One electron on the bare nuclei of C₃H₉NO (SMILES CC(N)CO)

The 14 nuclei of C₃H₉NO are fixed by this idealized Z-matrix, in bohr and degrees:
C1
C2 C1 2.9
N3 C2 2.8 C1 110
C4 C2 2.9 C1 111 N3 125
O5 C4 2.7 C2 110 C1 180
H6 C1 2.05 C2 111 N3 180
H7 C1 2.05 C2 112 N3 −60
H8 C1 2.05 C2 111 N3 60
H9 C2 2.05 C1 109 H6 60
H10 N3 1.95 C2 109 C1 65
H11 N3 1.95 C2 106 C1 175
H12 C4 2.05 C2 110 C1 65
H13 C4 2.05 C2 111 C1 −60
H14 O5 1.85 C4 107 C2 −175
One nonrelativistic electron in ℝ³ has H = −½Δ − Σ Zᵢ/rᵢ in atomic units. We enclose the deepest levels of this ion, C₃H₉NO⁴¹⁺.

Bounds are rounded outwards (lower ones down, upper ones up). Percentages come from the printed numbers.

Near a nucleus Z, the other 13 attract by Φ + U₁ + U₂ + …, where the multipole Uₗ has the angular mean square (Mₗrˡ)²/(2l+1), so M₁ is the field. Its 1s level should be near e = −Z²/2 − Φ. Distances are shown rounded, but all sums use them unrounded.
C1: Φ = 6/2.9 + 7/4.67 + 6/4.78 + 8/7.15 + 3×1/2.05 + 1/4.06 + 1/5.12 + 1/6.31 + 1/5.31 + 1/5.26 + 1/8.46 ≈ 8.502, so e ≈ −26.502. The fields, 0.71 from C2, 0.32 from N3, 0.26 from C4, 0.24 from H6 and 9 more, combine to M₁ = 1.26; M₂ = 0.246 and M₃ = 0.195.
C2: Φ = 2×6/2.9 + 7/2.8 + 8/4.59 + 3×1/4.11 + 1/4.13 + 1/2.05 + 1/3.90 + 1/3.83 + 1/4.08 + 1/6.17 ≈ 10.766, so e ≈ −28.766. The fields, 0.89 from N3, 0.71 from C1, 0.71 from C4, 0.38 from O5 and 9 more, combine to M₁ = 0.728; M₂ = 0.243 and M₃ = 0.264.
N3: Φ = 6/4.67 + 6/2.8 + 6/4.74 + 8/5.46 + 1/6.46 + 1/5.19 + 1/5.16 + 1/3.98 + 2×1/1.95 + 1/6.49 + 1/5.30 + 1/7.19 ≈ 8.461, so e ≈ −32.961. The fields, 0.77 from C2, 0.28 from C1, 0.27 from O5, 0.27 from C4 and 9 more, combine to M₁ = 1.48; M₂ = 0.259 and M₃ = 0.179.
C4: Φ = 6/4.78 + 6/2.9 + 7/4.74 + 8/2.7 + 1/5.19 + 1/5.36 + 1/6.57 + 1/3.96 + 1/5.11 + 1/4.91 + 2×1/2.05 + 1/3.69 ≈ 10.195, so e ≈ −28.195. The fields, 1.1 from O5, 0.71 from C2, 0.31 from N3, 0.26 from C1 and 9 more, combine to M₁ = 1.12; M₂ = 0.331 and M₃ = 0.267.
O5: Φ = 6/7.15 + 6/4.59 + 7/5.46 + 6/2.7 + 1/7.70 + 1/7.83 + 1/8.67 + 1/4.96 + 1/6.03 + 1/4.58 + 1/3.79 + 1/3.87 + 1/1.85 ≈ 7.674, so e ≈ −39.674. The fields, 0.82 from C4, 0.29 from H14, 0.28 from C2, 0.24 from N3 and 9 more, combine to M₁ = 1.41; M₂ = 0.388 and M₃ = 0.164.

Cutting space into disjoint balls and their exterior, with Neumann conditions, lowers every level. For a nucleus alone in a ball of radius d, the slopes of hydrogen's regular s and p solutions at Zd give floors, in units of Z²: O (d = 1) has its first two levels above −0.501×64 and −0.159×64; N (d = 0.8) has its first two levels above −0.503×49 and −0.181×49; C (d = 0.9) has its first two levels above −0.504×36 and −0.183×36; H (d = 0.6) has no level under −2.557. In C2's ball the others attract by at most Σ Z/(distance − 0.9) ≈ 2×6/2 + 7/1.9 + 8/3.69 + 3×1/3.21 + 1/3.23 + 1/1.15 + 1/2.998 + 1/2.93 + 1/3.18 + 1/5.27, which rounds up to 15.2. The exterior's potential is harmonic, so it is lowest on some ball's surface. For each ball, here are that attraction, the floors under its first two levels, and the floor under the potential on its surface.
ball | others | first | second | surface
C1 | 11.7 | −29.9 | −18.3 | −18.4
C2 | 15.2 | −33.4 | −21.8 | −21.9
N3 | 11.1 | −35.8 | −20.0 | −19.9
C4 | 14.4 | −32.6 | −21.0 | −21.1
O5 | 10.8 | −42.9 | −21.0 | −18.8
H9 (the worst H) | 13.4 | −16.0 | – | −15.1
So at most 5 levels lie under ρ = −21.9, set by C2's surface, and the ground energy is at least −42.9, against −882 for the united atom.

With that count, Temple's lower bound lies about σ²/(−21.9 − e) under the energy of a trial function with variance σ². A plain 1s has σ² ≈ M₁²/Z² + 9M₂²/2Z⁴ + 45M₃²/Z⁶. The factor 1 + Σ Uₗ(1/(lZ²) + r/((l+1)Z)), over l ≤ L, cancels those multipoles and gains about 9M₁²/4Z⁴ + 15M₂²/2Z⁶ + 525M₃²/8Z⁸.
C1: σ² ≈ 1.26²/36 + 0.246²/288 + 0.195²/1037 ≈ 0.044, and with every remainder bounded it is at most 0.045, costing 0.045/4.60 = 0.0098. Polarizing gains 0.0028 + 9.7×10⁻⁶ + 1.5×10⁻⁶, and leaves σ² ≤ 0.00051, 0.00014, 8.4×10⁻⁵ for L = 1, 2, 3.
C2: σ² ≈ 0.728²/36 + 0.243²/288 + 0.264²/1037 ≈ 0.015, and with every remainder bounded it is at most 0.016, costing 0.016/6.87 = 0.0023. Polarizing gains 0.00092 + 9.5×10⁻⁶ + 2.7×10⁻⁶, and leaves σ² ≤ 0.00029, 9.4×10⁻⁵, 1.5×10⁻⁵ for L = 1, 2, 3.
N3: σ² ≈ 1.48²/49 + 0.259²/534 + 0.179²/2614 ≈ 0.045, and with every remainder bounded it is at most 0.046, costing 0.046/11.1 = 0.0041. Polarizing gains 0.0021 + 4.3×10⁻⁶ + 3.6×10⁻⁷, and leaves σ² ≤ 0.00024, 5.3×10⁻⁵, 3.7×10⁻⁵ for L = 1, 2, 3.
C4: σ² ≈ 1.12²/36 + 0.331²/288 + 0.267²/1037 ≈ 0.035, and with every remainder bounded it is at most 0.036, costing 0.036/6.30 = 0.0057. Polarizing gains 0.0022 + 1.8×10⁻⁵ + 2.8×10⁻⁶, and leaves σ² ≤ 0.00054, 0.00015, 5.6×10⁻⁵ for L = 1, 2, 3.
O5: σ² ≈ 1.41²/64 + 0.388²/910 + 0.164²/5825 ≈ 0.031, and with every remainder bounded it is at most 0.032, costing 0.032/17.8 = 0.0018. Polarizing gains 0.0011 + 4.3×10⁻⁶ + 1.1×10⁻⁷, and leaves σ² ≤ 0.00023, 1.6×10⁻⁵, 1.1×10⁻⁵ for L = 1, 2, 3.

Lehmann's method treats the 5 functions together: if (H−λ)(H−ρ) is negative on the span of m of them, m levels lie between λ and ρ. Terms between sites are bounded by Cauchy–Schwarz. This and Ritz's upper bounds take 0.7 s of interval arithmetic. The table has each level's enclosure without polarization, its widths before rounding as L grows, and the best enclosure.
level | near | L=0 | widths at L=1, 2, 3 | best | width/Φ
1 | O5 | [−39.6754, −39.6735] | 1×10⁻⁵, 8×10⁻⁷, 5×10⁻⁷ | [−39.6746419, −39.6746413] | 8×10⁻⁶%
2 | N3 | [−32.9652, −32.9610] | 2×10⁻⁵, 4×10⁻⁶, 3×10⁻⁶ | [−32.963110, −32.963106] | 5×10⁻⁵%
3 | C2 | [−28.7685, −28.7662] | 4×10⁻⁵, 1×10⁻⁵, 2×10⁻⁶ | [−28.767149, −28.767146] | 3×10⁻⁵%
4 | C4 | [−28.2010, −28.1952] | 8×10⁻⁵, 2×10⁻⁵, 9×10⁻⁶ | [−28.197493, −28.197483] | 0.0001%
5 | C1 | [−26.5120, −26.5022] | 0.0001, 3×10⁻⁵, 2×10⁻⁵ | [−26.50507, −26.50504] | 0.0004%

The C levels spread over at least 2.26, from C2 up to C1. To more digits C1's e is in [−26.5022825, −26.5022824], so level 5 lies between 0.00275 and 0.00279 below it. The balls' −42.9 was 8.1% too low.